Two-sided bounds on the three lowest singlet M = 0⁻ levels of charges −1, −1, +6 with masses 1, 1, ∞ in a plane

Particles 1, 2 and 3 have charges −1, −1, +6 and masses 1, 1, ∞, and move in a continuous plane, with 1/r potentials. The first two are identical, with spin ½. With ħ = 1,
H = p₁²/2 + p₂²/2 − 6/r₁ − 6/r₂ + 1/r₁₂,
where r₁ and r₂ are measured from particle 3.
The singlet M = 0⁻ sector has angular momentum 0, odd parity under reflection and symmetry in the positions of 1 and 2. It has no s orbitals, so its continuum starts at E∞ = −8, the 2p energy of the pair (1, 3). Enclose its lowest levels E₁ ≤ E₂ ≤ E₃, relative to the binding energies Bₖ = E∞ − Eₖ.

Bounds and the final ranges are rounded outwards (lower ends down, upper ends up). Gaps, shortfalls and percentages in the text come from the printed numbers, unless stated otherwise.

Dropping the repulsion. Removing the positive term 1/r₁₂ lowers every level and leaves the hydrogenic energies −18/(n₁ − ½)² − 18/(n₂ − ½)², of which those with both particles above 2p lie in the continuum. So E₁ ≥ −10.880 (2p3p), E₂ ≥ −9.470 (2p4p), E₃ ≥ −8.889 (2p5p) and E₄ ≥ −8.596 (2p6p). These products are symmetrized and coupled to M = 0⁻. The radial functions begin 2p ∝ r exp(−4r), 3p ∝ r(1 − 1.6r) exp(−2.4r), 4p ∝ r(1 − (16/7)r + 0.980r²) exp(−(12/7)r), 5p ∝ r(1 − (8/3)r + (16/9)r² − 0.316r³) exp(−(4/3)r) and 6p ∝ r(1 − 2.91r + 2.38r² − 0.692r³ + 0.0629r⁴) exp(−1.091r).

Bazley's projection. Part of the repulsion can be put back: summed over the lowest j of these states, Cauchy–Schwarz gives 1/r₁₂ ≥ Σ |m⟩(D⁻¹)ₘₙ⟨n| with Dₘₙ = ⟨m|r₁₂|n⟩. For 2p3p, 2p4p, 2p5p and 2p6p,
D ≈ [1.61, −0.424, −0.171, −0.102; −0.424, 3.06, −0.818, −0.328; −0.171, −0.818, 5.03, −1.31; −0.102, −0.328, −1.31, 7.52],
D⁻¹ ≈ [0.655, 0.105, 0.0449, 0.0213; 0.105, 0.363, 0.0703, 0.0295; 0.0449, 0.0703, 0.223, 0.0425; 0.0213, 0.0295, 0.0425, 0.142],
whose diagonal keeps 93%, 89%, 86% and 80% of their mean repulsions 0.708, 0.406, 0.258 and 0.178. Adding such a matrix, unrounded, to the j energies and diagonalizing gives the bounds below, for some of the j tried. States left out keep their energies, and are named in brackets where they set a bound.
j | up to | E₁ ≥ | E₂ ≥ | E₃ ≥ | E₄ ≥
1 | 2p3p | −10.260 | −9.470 (2p4p) | −8.889 (2p5p) | −8.596 (2p6p)
2 | 2p4p | −10.244 | −9.123 | −8.889 (2p5p) | −8.596 (2p6p)
3 | 2p5p | −10.239 | −9.113 | −8.669 | −8.596 (2p6p)
4 | 2p6p | −10.237 | −9.110 | −8.664 | −8.442
5 | 2p7p | −10.236 | −9.108 | −8.662 | −8.440
9 | 2p11p | −10.235 | −9.106 | −8.660 | −8.438

Temple and Lehmann. Take the bound on E₄ as ρ = −8.438. No level lies between E₃ and ρ, so (H − E₃)(H + 8.438) ≥ 0. Any ψ with ⟨H⟩ < −8.438 and variance σ² then gives E₃ ≥ ⟨H⟩ − σ²/(−8.438 − ⟨H⟩). Temple's bound uses the third Rayleigh–Ritz function, and Lehmann's the function that maximizes the right-hand side, among
ψ = AP(Ω) exp(−4r₁ − 1.1r₂) + AP(Ω − 2) exp(−4.6r₁ − 4.6r₂) + (1 ↔ 2),
where A = x₁y₂ − y₁x₂, and each P(n) is any polynomial of degree n in r₁, r₂, r₁₂ (absent for n < 0). For φ = A exp(−4r₁ − 1.1r₂), with θᵢ the angle at particle i,
Hφ/φ ≈ −8.605 − 4.35/r₂ + 1/r₁₂,
[H, r₁₂]φ/φ ≈ −3/r₁₂ + 4 cos θ₁ + 1.1 cos θ₂,
so a factor 1 + (1/3)r₁₂ cancels φ's pole at r₁₂ = 0. In ψ the exchange term adds a node there, which changes that factor to 1 + 0.2r₁₂. The table gives the Ritz upper bound, that function's variance, the two lower bounds, and the gap from Lehmann to Ritz.
Ω | terms | Ritz | σ² | Temple | Lehmann | gap/B₃ | seconds
1 | 4 | −2.24 | 19.2 | – | – | – | 0.1
2 | 10 | −8.32 | 4.02 | – | – | – | 0.2
3 | 21 | −8.6458 | 0.0110 | −8.699 | −8.6498 | 0.0062 | 0.3
4 | 38 | −8.64703 | 2.80e-4 | −8.6484 | −8.64739 | 5.6e-4 | 0.5
5 | 63 | −8.647050 | 2.79e-5 | −8.64719 | −8.647107 | 8.8e-5 | 0.7
7 | 142 | −8.64705074 | 2.69e-7 | −8.6470521 | −8.64705131 | 8.8e-7 | 2
9 | 270 | −8.6470507459 | 2.70e-9 | −8.647050759 | −8.6470507534 | 1.2e-8 | 6
Up to Ω = 2 the Ritz value exceeds −8.438, so no lower bound is given. At Ω = 3, by the unrounded values, Lehmann gives up about 8.7e-4 in ⟨H⟩ to cut σ² from 0.0110 to 9.82e-4. Interval arithmetic certifies −8.6470507534 ≤ E₃ ≤ −8.6470507459, and the upper bound gives the scale B₃ ≈ 0.6471.

A certificate of 10 terms:
ψ = (1 − 2.96r₂ − 0.0994r₁₂ + 2.02r₂² + 0.0386r₂r₁₂ + 0.0171r₁₂² − 0.401r₂³ − 0.0058r₂r₁₂² + 0.0149r₂⁴) A exp(−4r₁ − 1.1r₂) + (0.234r₂r₁₂) A exp(−4.6r₁ − 4.6r₂) + (1 ↔ 2)
has ⟨H⟩ ≈ −8.64687 and σ² ≈ 5.61e-4. Subtracting 5.61e-4/0.20887 gives E₃ ≥ −8.6496, which is 0.0039 B₃ short of the upper bound. Refitting without each term in turn, with unrounded coefficients, multiplies the shortfall by 10, 13, 3.5, 10, 1.5, 1.8, 6.0, 2.6, 2.0, 1.2.

Uncertified moments of three trial functions for E₃, where a cusp is the mean logarithmic slope of ψ/A at contact:
function | Ritz, Ω = 3 | Lehmann, Ω = 3 | Ritz, Ω = 9
⟨r₁⟩ = ⟨r₂⟩ | 3.211 | 3.273 | 3.116
⟨r₁₂⟩ | 5.952 | 6.073 | 5.762
⟨1/r₁₂⟩ | 0.2178 | 0.2076 | 0.2254
cusp in r₁ (Kato's value: −4) | −3.988 | −4.001 | −4.000

Level 2. The lower bound on E₃, rounded down, now serves as ρ = −8.648, with
ψ = AP(Ω) exp(−4r₁ − 1.9r₂) + AP(Ω − 2) exp(−4.6r₁ − 4.6r₂) + (1 ↔ 2). Its first term has Hφ/φ ≈ −9.805 − 3.15/r₂ + 1/r₁₂.
Ω | terms | Ritz | σ² | Temple | Lehmann | gap/B₂ | seconds
1 | 4 | −7.7 | 14.6 | – | – | – | 0.07
2 | 10 | −9.01 | 0.510 | −10.5 | −9.39 | 0.35 | 0.1
3 | 21 | −9.0825 | 0.0485 | −9.20 | −9.0897 | 0.0066 | 0.2
4 | 38 | −9.08620 | 0.00277 | −9.0926 | −9.08643 | 2.1e-4 | 0.4
5 | 63 | −9.0863232 | 7.21e-5 | −9.08649 | −9.0863289 | 5.2e-6 | 0.6
7 | 142 | −9.086325671 | 6.57e-8 | −9.08632583 | −9.086325734 | 5.8e-8 | 2
Up to Ω = 1 the Ritz value exceeds −8.648, so no lower bound is given. At Ω = 2, by the unrounded values, Lehmann gives up about 0.030 in ⟨H⟩ to cut σ² from 0.510 to 0.135. So −9.086325734 ≤ E₂ ≤ −9.086325671, and the upper bound gives the scale B₂ ≈ 1.086.

A certificate of 9 terms:
ψ = (1 − 5.3r₂ − 3.2r₁ − 0.17r₁₂ + 3r₁r₂ − 0.92r₁r₂r₁₂ + 0.68r₂⁴ − 0.36r₁r₂³ + 0.45r₁r₂²r₁₂) A exp(−4r₁ − 1.9r₂) + (1 ↔ 2)
has ⟨H⟩ ≈ −9.08448 and σ² ≈ 0.00268. Subtracting 0.00268/0.43648 gives E₂ ≥ −9.0907, which is 0.0040 B₂ short of the upper bound. Refitted without each term in turn, the shortfall grows by factors of 1.8, 55, 4.0, 1.8, 3.8, 2.7, 310, 3.1, 2.8.

What mattered for E₂. With the space at Ω = 5 restricted in one way at a time, the unrounded bounds lie this far from the unrounded Ritz value at Ω = 7, in units of B₂:
restriction | terms | Ritz above | Lehmann below
full space | 63 | 2.3e-6 | 2.9e-6
without exp(−4.6r₁ − 4.6r₂) | 56 | 1.1e-5 | 1.1e-5
no r₁₂ in P | 25 | 4.2e-4 | 0.011
even powers of r₁₂ in P | 39 | 2.6e-5 | 0.0021
P linear in r₁₂ | 42 | 5.7e-6 | 2.5e-4
P quadratic in r₁₂ | 53 | 2.4e-6 | 1.4e-5
exact cusps for each exponential | 42 | 1.5e-5 | 1.9e-5

Level 1. The lower bound on E₂, rounded down, now serves as ρ = −9.09, with
ψ = AP(Ω) exp(−4r₁ − 2.6r₂) + AP(Ω − 2) exp(−4.6r₁ − 4.6r₂) + (1 ↔ 2). Its first term has Hφ/φ ≈ −11.38 − 2.1/r₂ + 1/r₁₂.
Ω | terms | Ritz | σ² | Temple | Lehmann | gap/B₁ | seconds
0 | 1 | −9.225 | 13.0 | −106 | −106 | 44 | 0.04
1 | 4 | −10.164 | 0.421 | −10.56 | −10.28 | 0.053 | 0.06
2 | 10 | −10.1996 | 0.02044 | −10.219 | −10.2023 | 0.0012 | 0.09
3 | 21 | −10.200875 | 5.71e-4 | −10.20139 | −10.200916 | 1.9e-5 | 0.2
5 | 63 | −10.200892059 | 1.03e-6 | −10.20089299 | −10.20089250 | 2.0e-7 | 0.7
At Ω = 2, by the unrounded values, Lehmann gives up about 0.0033 in ⟨H⟩ to cut σ² from 0.02044 to 0.00655. So −10.20089250 ≤ E₁ ≤ −10.200892059, and the upper bound gives the scale B₁ ≈ 2.201.

A certificate of 8 terms:
ψ = (r₂ + 1.03r₁ − 0.121r₁₂ − 0.659r₁r₂ + 0.216r₂r₁₂ + 0.406r₂³ + 0.122r₁r₂r₁₂ − 0.0296r₂r₁₂²) A exp(−4r₁ − 2.6r₂) + (1 ↔ 2)
has ⟨H⟩ ≈ −10.200668 and σ² ≈ 0.00114. Subtracting 0.00114/1.110668 gives E₁ ≥ −10.20170, which is 3.7e-4 B₁ short of the upper bound. Refitted without each term in turn, the shortfall grows by factors of 130, 62, 1.3, 26, 2.0, 100, 6.3, 1.8.

Where the slack in E₁ is. By quadrature, each range of the larger distance holds these shares of the Ritz function's probability and variance:
max(r₁, r₂) | probability at Ω = 3 | σ² at Ω = 2 | σ² at Ω = 3
below 0.2 | < 0.1% | 4.5% | 6.5%
0.2 to 0.6 | 0.4% | 46.5% | 55.6%
0.6 to 2 | 73.4% | 35.9% | 29.1%
2 to 4 | 26.1% | 12.6% | 6.8%
above 4 | 0.1% | 0.5% | 2.0%

Bazley's slack. At j = 9, with an eigenvector of about 0.995 2p3p − 0.094 2p4p − 0.027 2p5p − 0.013 2p6p + …, the bound E₁ ≥ −10.235 falls short of the best upper bound by 0.015 B₁. By the unrounded bounds, adding the single state 3p4p recovers 0.018% of the shortfall and 3d4d 4.9%. These gains needn't add, and these states together recover 4.9%.

What follows. Far out, the outer particle feels −5/r, so B = 12.5/ν² defines an effective quantum number ν. The last 3 columns show how far each lower bound falls short of the best upper one, divided by that level's scale.
k | Bₖ | ν | no repulsion | Bazley | Lehmann
1 | 2.200892059 to 2.200892500 | 2.383 to 2.384 | 0.31 | 0.015 | 2.0e-7
2 | 1.086325671 to 1.086325734 | 3.392 to 3.393 | 0.35 | 0.018 | 5.8e-8
3 | 0.6470507459 to 0.6470507534 | 4.395 to 4.396 | 0.37 | 0.020 | 1.2e-8